Free energy of the Ising model with couplings of both signs on the triangular lattice with two types of bond

The infinite triangular lattice has a site at each integer (x,y). Sites that differ by (1,0) or (0,1) share a bond of type 1, and those that differ by (1,−1) share a bond of type 2. Each site has a spin + or −, and δᵢⱼ is 1 for equal spins and 0 otherwise. The Boltzmann weight has a factor (7/8)^δᵢⱼ for each bond of type 1 and 2^δᵢⱼ for each bond of type 2. Up to a shift of the energy's zero, that is H = −ΣJσᵢσⱼ with βJ₁ = −0.067 and βJ₂ = 0.347. Z sums these weights on a box of N sites with free boundaries. Bound p = lim (ln Z)/N, which is −βf per site.

Bounds are rounded outwards (lower ones down, upper ones up). Gaps and percentages come from the printed numbers, unless stated otherwise.

The best product state found is uniform. By Gibbs–Bogoliubov, p is at least any state's entropy plus its mean log weight, here ln 2 + ln(7/8) + (1/2) ln 2, so p ≥ 0.9061.

Order the sites by y, then x, and write the weight as a product of one factor W per site, which depends on that site and on a few earlier ones, its shield. Summing over the last site turns its W into a number R(shield), and so on backwards, so each site multiplies Z by between min R and max R. Moving a positive factor from some sites in one W to their translates in another leaves p unchanged, and can make R more even. Site 0 is the origin, and its shield is the first k of 1, 2, … = (−1,0), (1,−1), (0,−1), (2,−1), (3,−1), (−2,0), (4,−1), (−3,0), (5,−1), (−4,0), (6,−1), (−5,0), (7,−1). Shield states are listed up to reversing all spins.

With nothing moved, only the sites that interact with site 0 matter.
W = (7/8)^(δ₀₁ + δ₀₃) · 2^δ₀₂, so R(+++) = 49/32 + 1 = 81/32, R(++−) = R(+−−) = 7/4 + 7/8 = 21/8, R(+−+) = 49/64 + 2 = 177/64.
Hence 81/32 ≤ e^p ≤ 177/64, and 0.928 ≤ p ≤ 1.018.

At k = 3, move factors from 2,3 to 0,1.
W = (7/8)^(δ₀₁ + δ₀₃) · 2^δ₀₂ · (21/22)^(δ₀₁ − δ₂₃), so R(+++) = 1.531 + 1.048 = 2.579, R(++−) = 1.670 + 0.875 = 2.545, R(+−+) = 0.731 + 2.000 = 2.731, R(+−−) = 0.875 + 1.833 = 2.708.
Hence, rounding outwards, 2.545 ≤ e^p ≤ 2.731, and 0.934 ≤ p ≤ 1.005.

At k = 4, move factors from 1,2 to 0,4; 1,3 to 0,2; 2,3 to 0,1 and 2,4 to 1,0.
W = (7/8)^(δ₀₁ + δ₀₃) · 2^δ₀₂ · (15/16)^(δ₀₄ − δ₁₂) · (84/83)^(δ₀₂ − δ₁₃) · (20/21)^(δ₀₁ − δ₂₃) · (46/47)^(δ₀₁ − δ₂₄), so R(++++) = 2.662, R(+++−) = 2.636, R(++−+) = 2.640, R(++−−) = 1.761 + 0.875 = 2.636, R(+−++) = 2.661, R(+−+−) = 2.636, R(+−−+) = 0.802859 + 1.859639 ≈ 2.662, R(+−−−) = 2.656.
Hence, rounding outwards, 2.635 ≤ e^p ≤ 2.663, and 0.968 ≤ p ≤ 0.980.

Next, arbitrary moved factors are optimized for each side separately, the lower one by a local search. The upper bound is then the Markov entropy decomposition, which replaces the entropy per site by that of a site given its shield. Gaps are relative to Δ = p − 0.9062, the gain over uniformly random states, which is 0.0679 at the midpoint of the best bounds.
k | shield states | p ≥ | p ≤ | gap/Δ | time
3 | 4 | 0.942 | 1.003 | 90% | 0.05 s
4 | 8 | 0.9703 | 0.9777 | 11% | 0.05 s
5 | 16 | 0.9714 | 0.9771 | 8.4% | 0.06 s
6 | 32 | 0.9735 | 0.9747 | 1.8% | 0.06 s
7 | 64 | 0.97368 | 0.97444 | 1.1% | 0.07 s
9 | 256 | 0.97400 | 0.97413 | 0.19% | 0.1 s
11 | 1,024 | 0.974049 | 0.974071 | 0.032% | 0.6 s
13 | 4,096 | 0.9740581 | 0.9740623 | 0.0062% | 9 s

Adding (2,−1) at k = 4 divides the gap by 8.2, while adding (3,−1) at k = 5 removes 23% of it. The Bethe approximation, 0.9695, lies 6.7% of Δ below the best lower bound. At k = 9, the upper bound is 1.018 with nothing moved, no better with one-site factors, 0.97422 with pairs, no better with triples and 0.97413 with four-site factors, as with all factors. Leaving one site that doesn't interact with site 0 out of the k = 9 shield raises the unrounded upper bound by these shares of Δ: (2,−1) 29%, (3,−1) 4.8%, (−2,0) 4.3%, (4,−1) 0.72%, (−3,0) 0.46%, (5,−1) 0.049%.

The local distribution that attains the k = 13 upper bound has, uncertified, ⟨δᵢⱼ⟩ = 0.432 on type 1 and ⟨δᵢⱼ⟩ = 0.676 on type 2, against 0.500 and 0.500 in the product state. With the weight 2^(δᵢⱼ) changed to w^(δᵢⱼ), w = 400/201 gives p ≤ 0.9706949 and w = 201/100 gives p ≤ 0.9774355. As p is convex in ln w, with slope ⟨δᵢⱼ⟩ on type 2, chords to p ≥ 0.9740581 prove 0.6743 ≤ ⟨δᵢⱼ⟩ ≤ 0.6772, averaged over bonds of type 2.